Stacking of close-packed layers, with V₂, V₃ and V₄

An infinite stack of close-packed layers has each layer in position A, B or C, unlike the one below. Let δₖ be 1 if layers i − k and i have the same position, and 0 otherwise. The energy is the sum over i of w = V₂δ₂ + V₃δ₃ + V₄δ₄. Bound the least energy per layer, E₀, over all sequences, for (V₂, V₃, V₄) = (3, 2, 1), (5, 3, 1) and (−2, 1, 1).

Call a layer h if its two neighbours have the same position, and c otherwise. Then δ₂ = 1 after h, δ₃ = 1 after cc and δ₄ = 1 after chc, hch or hhh. A sequence is a walk v → v′ on 4 states, the last two symbols, and w(x) is the cost of appending x. For any function u, u(v′) − u(v) telescopes, so E₀ ≥ min [w + u(v′) − u(v)] over all steps. Any cycle's mean cost is an upper bound, and the best u reaches the minimum mean cycle.

For (3, 2, 1), no step is cheaper than appending c to hh, so E₀ ≥ 0.

v | w(c) | w(h)
cc | 2 | 3
ch | 1 | 3
hc | 2 | 4
hh | 0 | 4

Write the state as ab, with c = +1 and h = −1. A linear program finds the best polynomial u of each degree.
Karp's algorithm finds the cycle (c) = 3C, which gives E₀ ≤ 2. Gaps are relative to the full range of the energy per layer, from the minimum to the maximum mean cycle, 2.
Degree 1, 2 coefficients: u = 3b/4 gives E₀ ≥ 3/2, a gap of 25%.
Degree 2, 3 coefficients: u = (a + 3b − ab)/4 gives E₀ ≥ 2. Then no excess Δ = w + u(v′) − u(v) − 2 is negative:

v | u | Δ(c) | Δ(h)
cc | 3/4 | 0 | 0
ch | −1/4 | 0 | 0
hc | 3/4 | 0 | 1
hh | −5/4 | 0 | 2

Δ vanishes along cc → cc, which repeats (c), the polytype 3C with layers ABC, so E₀ = V₃ = 2. Other cycles, such as (cch) = 6H and (cchh) = 12R, have no excess either. In all, 6 steps on 4 states lie on such cycles. The largest eigenvalue of their adjacency matrix is the root 1.6180 of x² − x − 1, whose logarithm, 0.481, is the residual entropy per layer. Now vary V₃ alone. As E₀ is concave, certificates at the crossings and limits (not shown) prove the whole table.

a ground state | E₀ | range
(c) = 3C | V₃ | V₃ ≤ 2
(cchh) = 12R | (6 + V₃)/4 | 2 ≤ V₃ ≤ 10/3
(chh) = 9R | 7/3 | V₃ ≥ 10/3

For (5, 3, 1), no step is cheaper than appending c to hh, so E₀ ≥ 0.

v | w(c) | w(h)
cc | 3 | 5
ch | 1 | 5
hc | 3 | 6
hh | 0 | 6

Karp's algorithm finds the cycle (c) = 3C, which gives E₀ ≤ 3. Gaps are relative to the full range, 3.
Degree 1, 2 coefficients: u = 5b/4 gives E₀ ≥ 5/2, a gap of 17%.
Degree 2, 3 coefficients: u = (a + 5b − ab)/4 gives E₀ ≥ 3. Then no excess Δ = w + u(v′) − u(v) − 3 is negative:

v | u | Δ(c) | Δ(h)
cc | 5/4 | 0 | 0
ch | −3/4 | 0 | 1
hc | 5/4 | 0 | 1
hh | −7/4 | 0 | 3

Δ vanishes along cc → cc, which repeats (c), the polytype 3C with layers ABC, so E₀ = V₃ = 3. Other cycles, such as (cch) = 6H, have no excess either. In all, 4 steps on 3 states lie on such cycles. The largest eigenvalue of their adjacency matrix is the root 1.4656 of x³ − x² − 1, whose logarithm, 0.382, is the residual entropy per layer. Now vary V₃ alone.

a ground state | E₀ | range
(c) = 3C | V₃ | V₃ ≤ 3
(cch) = 6H | (6 + V₃)/3 | 3 ≤ V₃ ≤ 9/2
(ch) = 4H | 7/2 | V₃ ≥ 9/2

For (−2, 1, 1), no step is cheaper than appending h to cc, so E₀ ≥ −2.

v | w(c) | w(h)
cc | 1 | −2
ch | 1 | −2
hc | 1 | −1
hh | 0 | −1

Degree 1, 2 coefficients: u = (−a − b)/2 gives E₀ ≥ −1. Then no excess Δ = w + u(v′) − u(v) + 1 is negative:

v | u | Δ(c) | Δ(h)
cc | −1 | 2 | 0
ch | 0 | 2 | 0
hc | 0 | 1 | 0
hh | 1 | 0 | 0

Δ vanishes along hh → hh, which repeats (h), the polytype 2H with layers AB, so E₀ = V₂ + V₄ = −1. Other cycles, such as (chh) = 9R, have no excess either. In all, 4 steps on 3 states lie on such cycles. The largest eigenvalue of their adjacency matrix is the root 1.4656 of x³ − x² − 1, whose logarithm, 0.382, is the residual entropy per layer. Now vary V₃ alone.

a ground state | E₀ | range
(c) = 3C | V₃ | V₃ ≤ −4/3
(cchh) = 12R | (V₃ − 4)/4 | −4/3 ≤ V₃ ≤ 0
(h) = 2H | −1 | V₃ ≥ 0